Weighted clusters for a Kitaev–Heisenberg-type model on a three-coordinated hexagonal net, K = (1, 1), J = −0.2

Spins 1/2 with Pauli matrices σ = (X, Y, Z) sit on an infinite three-coordinated hexagonal net. Its 3D cell has six sites (A1 to A6), and A6(1,0,0) is A6 shifted by (1,0,0) cells. Each cell's nine bonds form two symmetry classes:
class 1, K₁ = 1: x-bond A1–A2; y-bond A3–A5; z-bond A4–A6 (making dimers)
class 2, K₂ = 1: x-bonds A3–A4, A5–A6(1,0,0); y-bonds A1–A6(0,−1,1), A2–A4(1,0,1); z-bonds A1–A3, A2–A5(0,−1,0) (making chains)
H = Σ K σᵞᵢσᵞⱼ + J Σ σᵢ·σⱼ counts each bond once, with J = −0.2. Here γ is the bond's own axis. Bound the ground-state energy per site, e.

Bounds are rounded outwards (lower ones down, upper ones up). Unless stated otherwise, gaps and percentages come from the printed numbers.

Let k₁, k₂ be the means of ⟨σᵞσᵞ⟩ over each class and c₁, c₂ those of ⟨σ·σ⟩ over each class. Then e = 0.5 k₁ + k₂ − 0.1 c₁ − 0.2 c₂. A symmetry that permutes the bonds' axes permutes X, Y and Z with them, by a rotation that includes time reversal if the permutation is odd. One bond is diagonal in Bell states, with levels −0.4, −1.2, 0.8, 0.8. Term by term, e ≥ −(3/2) × 1.2 = −1.8000.

Any state bounds e from above. These repeat a unit along the given cell vectors, perhaps with commuting or disjoint gates on top, so that interval arithmetic can evaluate them on the infinite lattice.
optimized unit | repeated by | e ≤
twelve unentangled spins | (1,2,0) (1,0,0) (0,0,1) | −0.6 + 10⁻⁶
twelve spins with 18 commuting gates exp(−iθSᶻSᶻ), one a bond, in local axes | (1,2,0) (1,0,0) (0,0,1) | −0.8367
one 16-site and one 8-site cluster | (2,0,0) (0,2,0) (0,0,1) | −0.7934
one 16-site and one 8-site cluster joined by six 4-site gates | (1,2,−1) (1,0,1) (1,0,−1) | −0.8622

For Anderson's cluster bound, spread one cell's total couplings, 3 for k₁, 6 for k₂, −0.6 for c₁ and −1.2 for c₂, over the matching terms in a cluster, to make an operator W. Averaged over its symmetry copies, ⟨W⟩ = 6e in the ground state, so e ≥ λ/6 for its lowest eigenvalue λ. The weights can be tuned, and other terms added with weights that cancel over equivalent places, since neither changes that average. These are five of 34 clusters tried with tuned weights, each the best trade-off of bound and simplicity in its size range, except IV, picked as a weaker contrast:
I, a class-1 bond with its four neighbours: A1, A2, A3, A5(0,−1,0), A4(1,0,1), A6(0,−1,1)
II, A1 with its three neighbours and four further sites: A1, A2, A3, A6(0,−1,1), A5, A4(0,−1,1), A4, A5(−1,−1,1)
III, A1 with its three neighbours and six further sites: A1, A2, A3, A6(0,−1,1), A5, A4(0,−1,1), A5(0,−1,0), A4(1,0,1), A4, A5(−1,−1,1)
IV, a class-1 bond with its four neighbours and four further sites: A1, A2, A3, A5(0,−1,0), A4(1,0,1), A6(0,−1,1), A4, A3(1,0,1), A6(1,−1,0), A5(−1,−1,1)
V, A1 with its three neighbours and eight further sites: A1, A2, A3, A6(0,−1,1), A5, A4(0,−1,1), A5(0,−1,0), A4(1,0,1), A4, A5(−1,−1,1), A3(0,−1,0), A6(1,0,1)

The table has certified lower bounds on e, with the number of free weights in brackets. The gap is from a row's best bound to the best trial state's energy, relative to that energy's magnitude, 0.8622.
cluster | sites | bonds by class | equal weights | tuned weights | added pair terms | added four-site terms | gap | seconds
I | 6 | 1+4 | −1.0105 | none free | −1.0093 (1) | none free | 17% | 0.2
II | 8 | 3+4 | −1.0168 | −0.9730 (4) | −0.9573 (23) | not run | 11% | 0.4
III | 10 | 3+6 | −0.9821 | −0.9446 (6) | −0.9238 (33) | not run | 7.1% | 1
IV | 10 | 1+8 | −1.2425 | −0.9825 (2) | −0.9566 (9) | not run | 11% | 0.5
V | 12 | 5+6 | −1.0199 | −0.9436 (8) | −0.9221 (55) | not run | 6.9% | 13
On V, tuned weights close 48% of the gap from −1.0199 and added pair terms 14%.

Number the sites of III from 1 to 10. Each row's terms share its weight evenly.
for | terms | equal weight | mean in a ground state of that W | tuned weight
k₁ | 1–2 | 1 | −0.430 | 1.75
k₁ | 3–5, 4–6 | 2 | −0.623 | 1.25
k₂ | 1–3, 1–4 | 2 | −0.430 | 3.5
k₂ | 2–7, 2–8 | 2 | −0.623 | 1.25
k₂ | 3–9, 4–10 | 2 | −0.623 | 1.25
c₁ | 1–2 | −0.2 | 0.357 | −0.34
c₁ | 3–5, 4–6 | −0.4 | 0.544 | −0.26
c₂ | 1–3, 1–4 | −0.4 | 0.357 | −0.68
c₂ | 2–7, 2–8 | −0.4 | 0.544 | −0.26
c₂ | 3–9, 4–10 | −0.4 | 0.544 | −0.26
Equal weights let k₂ be −0.623 on 2–7 but −0.430 on the equivalent 1–3. Tuning gives these two terms the weights 0.63 and 1.8, and both means become −0.540 in a mixture of the tuned W's lowest states. With these rounded weights, interval Cholesky factorization proves W ≥ −5.6676, so e ≥ −0.9446.

That optimum still tells apart operators that the lattice makes equivalent. Added terms equalize the sets (a), (b) and (c) in turn, each the best of up to four tried, using seven of the 27 further free weights.
set | added terms | mean just before its turn | weight
(a) | Y₁Y₅, Z₁Z₆ | −0.270 | 0.046
(a) | X₁X₇, X₁X₈ | −0.257 | −0.133
(a) | X₂X₃, X₂X₄ | −0.276 | 0.288
(a) | Y₅Y₉, Z₆Z₁₀ | −0.398 | −0.201
(b) | X₃X₁₀, X₄X₉ | −0.291 | −0.214
(b) | Y₄Y₉, Z₃Z₁₀ | −0.169 | 0.214
(c) | X₁X₉, X₁X₁₀ | −0.252 | 0.26
(c) | Y₁Y₁₀, Z₁Z₉ | −0.294 | −0.032
(c) | Y₃Y₄, Z₃Z₄ | −0.277 | −0.051
(c) | Y₇Y₈, Z₇Z₈ | −0.361 | −0.177
The ten earlier weights are now 1.704, 1.296, 3.344, 1.478, 1.178, −0.444, −0.156, −0.597, −0.351, −0.252. With this rounding, W ≥ −5.6388, so e ≥ −0.9398, a gain of 0.0048. With unrounded weights, the three steps bring 29%, 34% and 37% of the gain. The table's −0.9238 comes from a separate certificate, with all 33 free weights tuned to seven decimals.

The best lower bound is the table's entry for V with added pair terms, whose certificate isn't printed. So −0.9221 ≤ e ≤ −0.8622, which is 0.2622 to 0.3221 below the unentangled state's −0.6. Diagonalizing 12 sites with periods (1,2,0) (1,0,0) (0,0,1) gives an uncertified −0.8762.
uncertified mean | optimum of cluster V | best trial state | difference × coefficient in e
k₁ | −0.5232 | −0.4952 | 0.0140
k₂ | −0.5259 | −0.4824 | 0.0435
c₁ | 0.4538 | 0.4579 | −0.0004
c₂ | 0.4462 | 0.4320 | 0.0028
The last column adds up to 0.0599, which is cluster V's gap.

Retuning cluster III, without added terms, at other values of J gives these bounds, beside its uncertified means:
J | e ≥ | k₁ | k₂ | c₁ | c₂
−0.8 | −1.4075 | −0.48 | −0.48 | 0.57 | 0.57
−0.6 | −1.2409 | −0.51 | −0.51 | 0.54 | 0.54
−0.4 | −1.0861 | −0.53 | −0.53 | 0.50 | 0.50
0 | −0.8204 | −0.55 | −0.55 | −0.32 | −0.64
0.2 | −1.2699 | −0.54 | −0.54 | −1.52 | −1.52
0.6 | −2.1875 | −0.54 | −0.54 | −1.54 | −1.54
Used as a trial state at another J, the original ground state has energy e + (0.5 c₁ + c₂)(J + 0.2), which can't be below that row's bound. Since e ≤ −0.8622, J = 0 gives 0.5 c₁ + c₂ ≥ (−0.8204 + 0.8622)/0.2 ≥ 0.209 and J = −0.8 gives 0.5 c₁ + c₂ ≤ (−1.4075 + 0.8622)/(−0.6) ≤ 0.909.